The best shape of cluster for the t–J model on the square lattice with flux π at n = 1/2

Spin-½ electrons move on an infinite two-dimensional lattice with sites A and B in each cell, and the operators c are projected so that no site is doubly occupied. Each cell's bonds, with the far end's cell offset in brackets, are of two types:
  α: A–B, B–A(1,0), with t = 1
  β: A–A(0,1), with t = 1; B–B(0,1), with t = −1
Each site has four bonds.

  H = Σ_bonds [−t T_ij + J(S_i·S_j − (1/4) n_i n_j)],

with T_ij = Σ_σ (c†_iσ c_jσ + h.c.), n_i = n_i↑ + n_i↓ and S_i the spin at i. Here J = 0.4. There are n = 1/2 electrons per site, or 1 per cell, and e is the ground-state energy per site.

Which of these clusters of eight sites gives the highest lower bound on e? Sites are named by position, so B10 is site B of cell (1,0).
  (a) A00 B00 A01 A10 B10 A20 B20 A30
  (b) A00 B00 A01 A02 B02 A03 A10 B10
  (c) A00 B00 A01 A02 B02 B03 A10 A13
  (d) A02 B02 A10 A11 A12 B12 A13 A14
  (e) A00 B00 B01 A02 B02 B03 A10 A12
  (f) A00 B00 A01 B01 B02 A03 B03 A10
  (g) A00 B00 A01 B01 A02 B02 A03 B03
  (h) A00 B00 A01 B01 A10 B10 A11 B11
  (i) A00 B00 A01 B01 A02 B02 A10 A11

Bounds are rounded outwards (lower ones down, upper ones up), and a tiny safety margin can shift even round values. Gaps come from the printed numbers.

Averaging a ground state over the lattice's symmetries keeps its energy and gives equivalent terms equal means. All sites are equivalent. Symmetries may change signs of c, so within a type a hopping on a bond of opposite t counts with a minus sign. So if a cluster operator h has the same total coefficient, for each type of term, as one cell of H − μ Σ n_i, then 2e − μ = ⟨h⟩, which is at least the lowest level λ of h over all sectors of particle number and Sᶻ. Each bound has its own best μ, and a cluster's means refer to a mixture of the lowest states of h with the right density. A cell has two α bonds and two β bonds, so with the sites numbered as listed, equal weights are:
cluster | bonds | shape | weight of a bond (α, β) | of a site
(a) | α 12 24 45 56 67 78, β 13 | path | 1/3, 2 | 1/4
(b) | α 12 27 45 78, β 13 34 46 | tree | 1/2, 2/3 | 1/4
(c) | α 12 27 45 68, β 13 34 56 | path | 1/2, 2/3 | 1/4
(d) | α 12 25 56, β 34 45 57 78 | tree | 2/3, 1/2 | 1/4
(e) | α 12 27 45 58, β 23 35 56 | tree | 1/2, 2/3 | 1/4
(f) | α 12 28 34 67, β 13 24 45 57 | 4-ring, four dangling sites | 1/2, 1/2 | 1/4
(g) | α 12 34 56 78, β 13 24 35 46 57 68 | three 4-rings | 1/2, 1/3 | 1/4
(h) | α 12 25 34 47 56 78, β 13 24 57 68 | three 4-rings | 1/3, 1/2 | 1/4
(i) | α 12 27 34 48 56, β 13 24 35 46 78 | three 4-rings | 2/5, 2/5 | 1/4

Upper bounds come from trial states. Uncorrelated sites, filled at random, have energy −0.05. A Fermi sea with one fixed spin direction on each site (a net spin of 0.25 per site) gives e ≤ −0.9580. Separate strips holding 7/8 of the bonds, in matrix-product states of bond dimension 50, give e ≤ −0.9011. A gap is the distance from a lower bound to −0.9580, relative to the energy −0.05 + 0.9580 = 0.9080 gained over the uncorrelated sites.

Each bound is at its best μ. N lists the particle numbers in one optimal mixture, with uncertified probabilities.
cluster | equal weights | optimized weights | gap | N | seconds
(a) | −1.6445 | −1.4893 | 59% | 3 (0.09), 4 (0.82), 5 (0.09) | 1
(b) | −1.4071 | −1.3663 | 45% | 4 | 1
(c) | −1.4361 | −1.4006 | 49% | 3 (0.013), 4 (0.974), 5 (0.013) | 1
(d) | −1.4082 | −1.2298 | 30% | 3 (0.202), 4 (0.598), 5 (0.199), others (0.001) | 0.9
(e) | −1.3331 | −1.2701 | 34% | 4 | 0.9
(f) | −1.3223 | −1.1973 | 26% | 3 (0.01), 4 (0.98), 5 (0.01) | 4
(g) | −1.2763 | −1.2277 | 30% | 4 | 0.9
(h) | −1.2763 | −1.2277 | 30% | 4 | 0.9
(i) | −1.2055 | −1.1104 | 17% | 4 | 2

Cluster (i) is best either way. Reweighting helps (d) most, by 0.1784.

The weights of (a), at μ = −0.64, round to
  h = −1.52 T_12 − 0.25 T_24 − 0.15 T_45 − 0.06 T_56 − 0.02 T_67 − 2 T_13 + 0.01 S_1·S_2 + 0.36 S_2·S_4 + 0.3 S_4·S_5 + 0.13 S_5·S_6 + 0.8 S_1·S_3 − 0.3 n_1 n_2 − 0.04 n_2 n_4 + 0.12 n_4 n_5 + 0.02 n_5 n_6 − 0.2 n_1 n_3 + 0.5 n_1 + 0.26 n_2 + 0.34 n_3 + 0.13 n_4 + 0.03 n_5 + 0.02 n_6.
With 0, 1, 2, … electrons the lowest levels are about 0.00, −2.11, −2.309, −2.338, −2.339, −2.339, −2.312, −2.09, −0.13. The proved minimum gives e ≥ [−2.3390 − 0.64]/2 = −1.4895. A separate certificate, not shown, has less rounded coefficients, and its own minimum over all particle numbers gives −1.4893.

The weights of (f), at μ = −0.6, round to
  h = −0.75 T_12 − 0.56 T_28 − 0.69 T_34 − 0.34 T_13 + 1.13 T_24 + 0.48 T_45 + 0.05 T_57 + 0.55 S_1·S_2 − 0.36 S_2·S_8 + 0.61 S_3·S_4 + 0.62 S_1·S_3 + 0.5 S_2·S_4 − 0.33 S_4·S_5 + 0.01 S_5·S_7 − 0.06 n_1 n_2 − 0.03 n_2 n_8 − 0.1 n_3 n_4 − 0.01 n_6 n_7 − 0.21 n_1 n_3 − 0.03 n_2 n_4 + 0.06 n_4 n_5 − 0.02 n_5 n_7 + 0.41 n_1 + 0.24 n_2 + 0.43 n_3 + 0.23 n_4 − 0.08 n_5 + 0.01 n_6 + 0.01 n_7 − 0.05 n_8.
The levels are about 0.00, −1.35, −1.764, −1.800, −1.797, −1.795, −1.779, −1.50, −0.42. The proved minimum gives e ≥ [−1.8001 − 0.6]/2 ≥ −1.2001. A separate certificate with less rounded coefficients gives −1.1973.

For (i), at μ = −0.71, h is the sum over rows of the coefficient times the average of the operators.
operators | equal share | mean at equal shares (uncertified) | optimized coefficient, rounded
T_ij on α bonds, total −2:
  T_12 | 1/5 | 0.65 | −0.37
  T_27 | 1/5 | 0.54 | −0.23
  T_34 | 1/5 | 0.50 | −0.73
  T_48 | 1/5 | 0.50 | −0.52
  T_56 | 1/5 | 0.82 | −0.15
T_ij on β bonds, total −2:
  T_13 | 1/5 | 0.65 | −0.37
  −T_24 | 1/5 | 0.50 | −0.73
  T_35 | 1/5 | 0.54 | −0.23
  −T_46 | 1/5 | 0.50 | −0.52
  T_78 | 1/5 | 0.82 | −0.15
S_i·S_j on α bonds, total 0.8:
  S_1·S_2 | 1/5 | 0.04 | 0.32
  S_2·S_7 | 1/5 | 0.04 | 0.09
  S_3·S_4 | 1/5 | 0.05 | 0.34
  S_4·S_8 | 1/5 | 0.05 | −0.18
  S_5·S_6 | 1/5 | 0.02 | 0.23
n_i n_j on α bonds, total −0.2:
  n_1 n_2 | 1/5 | 0.14 | −0.25
  n_2 n_7 | 1/5 | 0.18 | −0.15
  n_3 n_4 | 1/5 | 0.19 | 0.08
  n_4 n_8 | 1/5 | 0.19 | 0.24
  n_5 n_6 | 1/5 | 0.08 | −0.12
S_i·S_j on β bonds, total 0.8:
  S_1·S_3 | 1/5 | 0.04 | 0.32
  S_2·S_4 | 1/5 | 0.05 | 0.34
  S_3·S_5 | 1/5 | 0.04 | 0.09
  S_4·S_6 | 1/5 | 0.05 | −0.18
  S_7·S_8 | 1/5 | 0.02 | 0.23
n_i n_j on β bonds, total −0.2:
  n_1 n_3 | 1/5 | 0.14 | −0.25
  n_2 n_4 | 1/5 | 0.19 | 0.09
  n_3 n_5 | 1/5 | 0.18 | −0.15
  n_4 n_6 | 1/5 | 0.19 | 0.23
  n_7 n_8 | 1/5 | 0.08 | −0.12
n_i, total 1.42:
  n_1 | 1/8 | 0.50 | 0.37
  n_2 | 1/8 | 0.50 | 0.37
  n_3 | 1/8 | 0.50 | 0.38
  n_4 | 1/8 | 0.50 | −0.1
  n_5 | 1/8 | 0.50 | 0.18
  n_6 | 1/8 | 0.50 | 0.02
  n_7 | 1/8 | 0.50 | 0.18
  n_8 | 1/8 | 0.50 | 0.02
The levels are about 0.00, −1.21, −1.43, −1.504, −1.513, −1.507, −1.44, −1.22, 0.01. The proved minimum gives e ≥ [−1.5126 − 0.71]/2 = −1.1113. A separate certificate with less rounded coefficients gives −1.1104. Equal weights let ⟨T_78⟩ exceed ⟨−T_46⟩ by 0.32, and the optimum brings both to about 0.52.

The gap 0.1524 of (i) splits among the terms of H by the difference of their uncertified means (each T as on the first bond of its type):
term | coefficient per site | mean in the bound | in the best trial state | part of the gap
T_ij on α bonds | −1 | 0.525 | 0.479 | 0.046
T_ij on β bonds | −1 | 0.525 | 0.479 | 0.046
S_i·S_j on α bonds | 0.4 | −0.030 | 0.048 | 0.031
n_i n_j on α bonds | −0.1 | 0.187 | 0.193 | −0.001
S_i·S_j on β bonds | 0.4 | −0.030 | 0.048 | 0.031
n_i n_j on β bonds | −0.1 | 0.187 | 0.193 | −0.001

Two shapes can share H, each adding its own λ. Pairing (i) with (a), (b), (c), (d), (e), (f), (g) or (h) gains nothing at this precision.

Result: −1.1104 ≤ e ≤ −0.9580, a gap of 17%. The lower bound comes from the separate certificate for cluster (i).

With J tripled, the optimized bounds become (a) −1.6837, (b) −1.5898, (c) −1.6104, (d) −1.4311, (e) −1.4938, (f) −1.3207, (g) −1.3060, (h) −1.3060 and (i) −1.2522, so the lead is unchanged.